Error bounds on the quadrupole moment Θ_zz of quartet KGe

KGe has a bond of 3.11 Å, with z pointing from K to Ge. Ĥ is the Coulomb Hamiltonian of 5 electrons (46 more are frozen) in 8 orbitals: 12σ² 13σ¹ 6π² of Hartree–Fock (ROHF) in def2-TZVP, and the 4 virtual combinations closest to the ANO-RCC-MB space. Its rounded integrals define a finite-basis problem, not the continuum one. Energies are in mEh, with totals counted from E(ROHF) = −2674.512 Eh. The spin-averaged Fock levels are 12σ −470 (87% on Ge), 13σ −49 (90% on Ge), 6π −36 (94% on Ge), 14σ 12 (95% on K), 7π 87 (93% on K) and 15σ 149 (82% on K). Percentages are uncertified weights of orbitals on atoms and, below, of vectors in excitations i → a of the ROHF determinant (only the largest are listed).

ψ is the lowest of 144 ⁴A₂ states (in C₂v), and A is the quadrupole moment Θ_zz, ½Σq(3z² − r²) over all charges q, about the centre of nuclear charge (in ea₀²). Operators are projected on these states. Atomic orbitals are the valence ANO-RCC-MB functions, projected on the active orbitals and Löwdin-orthogonalized. Enclose ⟨A⟩ in ψ from the means E, a and standard deviations σ, Δ of Ĥ, A in trial states φ: configuration interaction truncated by excitation rank. A sharp floor under the second level may be used. Bounds are rounded outwards. Widths are taken from the printed bounds; other table entries, intermediate steps and diagnostics use unrounded values.

As an exception, ratios quoted in the text come from the printed numbers. Bounds on sin θ are rounded up, and the worst-case cos θ down.

The one-electron matrix of A has the rounded eigenvalues −45.1, −13.3, −8.5 (×2), −1, −0.9 (×2), 3.9, and the nuclei and frozen electrons add 31.9. Filling the unrounded ones from either end with 4 up spins and 1 down spin gives A₋ = −89 ≤ A ≤ A₊ = 37. Shell by shell, ROHF gives 31.901 (nuclei and frozen electrons) − 2×4.107 (12σ) − 8.578 (13σ) − 2×1.541 (6π) ≈ 12.03. The determinant's Δ² = 5.97² (13σ → 15σ) + 5.62² (12σ → 13σ) + 2×2.16² (6π → 7π) + 2×1.72² (12σ → 14σ) + 2.11² (13σ → 14σ) ≈ 9.32², and its σ² = 52.9² is 22% 12σ² → 6π 7π, 13% 12σ² → 15σ² and 11% 12σ 6π → 7π 15σ. The second ⁴A₂ level (87% 13σ → 14σ), rounded down, is β = 82. A verified Cholesky factorization of Ĥ − β plus a rank-one term proves that only ψ lies below it (this step needs the whole matrix, and is not timed below).

Write ψ = φ cos θ + χ sin θ, with χ ⊥ φ. Any admixture of levels above β adds to the spread of φ's energy, so (Temple, Eckart) tan θ ≤ σ/(β − E), which for CIS is 50.96/(82 + 0.4): at worst, sin θ = 0.526 and cos θ = 0.8504. If B ⪰ 0 has mean b in φ, Cauchy–Schwarz gives ⟨B⟩ ≥ ⟨ψ|B|φ⟩²/b ≥ (b cos θ − Δ sin θ)²/b for a positive bracket (Weinhold). Here a = 12.1 and Δ = 9.348. For B = A + 89 the bracket is 101.1×0.8504 − 9.348×0.526 = 81.1, so ⟨A⟩ ≥ −89 + 81.1²/101.1 > −25. For B = 37 − A the bracket is 24.9×0.8504 − 9.348×0.526 = 16.3, so ⟨A⟩ ≤ 37 − 16.3²/24.9 ≈ 27.

The same steps for each trial state, with the milliseconds taken to find it, give:
φ | dimension | ms | E | σ | a | Δ | sin θ ≤ | lower | upper
ROHF | 1 | <0.1 | 0.0 | 52.9 | 12.0 | 9.32 | 0.543 | −26 | 27
CIS | 14 | 0.2 | −0.4 | 51.0 | 12.1 | 9.35 | 0.526 | −25 | 27
CISD | 59 | 0.3 | −4.7 | 11.4 | 12.2 | 9.91 | 0.131 | 7.9 | 15.2
CISDT | 116 | 0.7 | −4.9 | 0.824 | 12.18 | 9.91 | 0.00949 | 11.98 | 12.38
CISDTQ | 142 | 1 | −4.9 | 0.228 | 12.18 | 9.91 | 0.00264 | 12.12 | 12.24

The ROHF value, 12.027, is first excluded by CISDTQ, and that proves that correlation in this space raises ⟨A⟩ by 0.09 to 0.22 ea₀². ⟨A⟩ is positive, as CISD is the first to prove. The width at CISDTQ is 77% of 0.156, the distance from ROHF's 12.027 to the uncertified true 12.183.

Diagonalization (uncertified) gives E₀ = −4.86 and ⟨A⟩ = 12.183, and locates the slack. For some of the trial states, the table compares the bound on sin θ that an exact E₀ would allow with the true value, and then shows what the error χ is made of and how much it changes ⟨A⟩:
φ | E − E₀ | Eckart's √((E − E₀)/(β − E₀)) | true sin θ | χ | unsigned cosine of χ and (A − a)φ | linear term, sin 2θ ⟨χ, Aφ⟩ | ⟨A⟩ − a
CIS | 4.4 | 0.23 | 0.11 | 74% doubles | 0.11 | 0.23 | 0.11
CISD | 0.13 | 0.040 | 0.013 | 86% triples | 0.078 | −0.020 | −0.023
CISDT | 0.00043 | 0.0023 | 0.00054 | 93% quadruples | 0.0035 | −3.7×10⁻⁵ | −4.4×10⁻⁵
CISDTQ | 2.2×10⁻⁵ | 0.00051 | 9.7×10⁻⁵ | 97% 5-fold excitations | 0.0015 | −2.9×10⁻⁶ | −3.3×10⁻⁶

At CISD, the bound on sin θ is 10 times the truth: it allows for an error only 86.9 above E₀, while the root-mean-square excitation is 867. For CISD, (A − a)φ is 97% singles and χ mainly triples, and taking the two as parallel overstates the linear term 13-fold.

With CISDTQ's sin θ ≤ 0.00264, other observables are bounded too:
observable | range | ROHF | a | Δ | lower | upper
spin population of Ge, n↑ − n↓ on that atom for the largest S_z | [−1, 4] | 2.7733 | 2.7004 | 0.611 | 2.6971 | 2.7036
K–Ge spin correlation, the scalar product of the valence spins on the two atoms | [−1.5, 0.5] | −0.0549 | −0.0204 | 0.589 | −0.0235 | −0.0172

Varying K–Ge, with new orbitals, CISDTQ gives:
K–Ge | β − E | σ | sin θ ≤ | range | a | Δ | lower | upper
2.70 Å | 91 | 0.275 | 0.00301 | [−76, 36] | 8.96 | 9.14 | 8.90 | 9.02
3.11 Å | 87 | 0.228 | 0.00264 | [−89, 37] | 12.18 | 9.91 | 12.12 | 12.24
3.60 Å | 72 | 0.191 | 0.00267 | [−106, 40] | 15.92 | 11.8 | 15.85 | 15.98
4.20 Å | 53 | 0.165 | 0.00313 | [−128, 44] | 20.04 | 16.1 | 19.93 | 20.14
5.00 Å | 41 | 0.0832 | 0.00203 | [−162, 51] | 18.45 | 30.8 | 18.32 | 18.58

So ⟨A⟩ is higher at 4.20 Å than at any other value shown.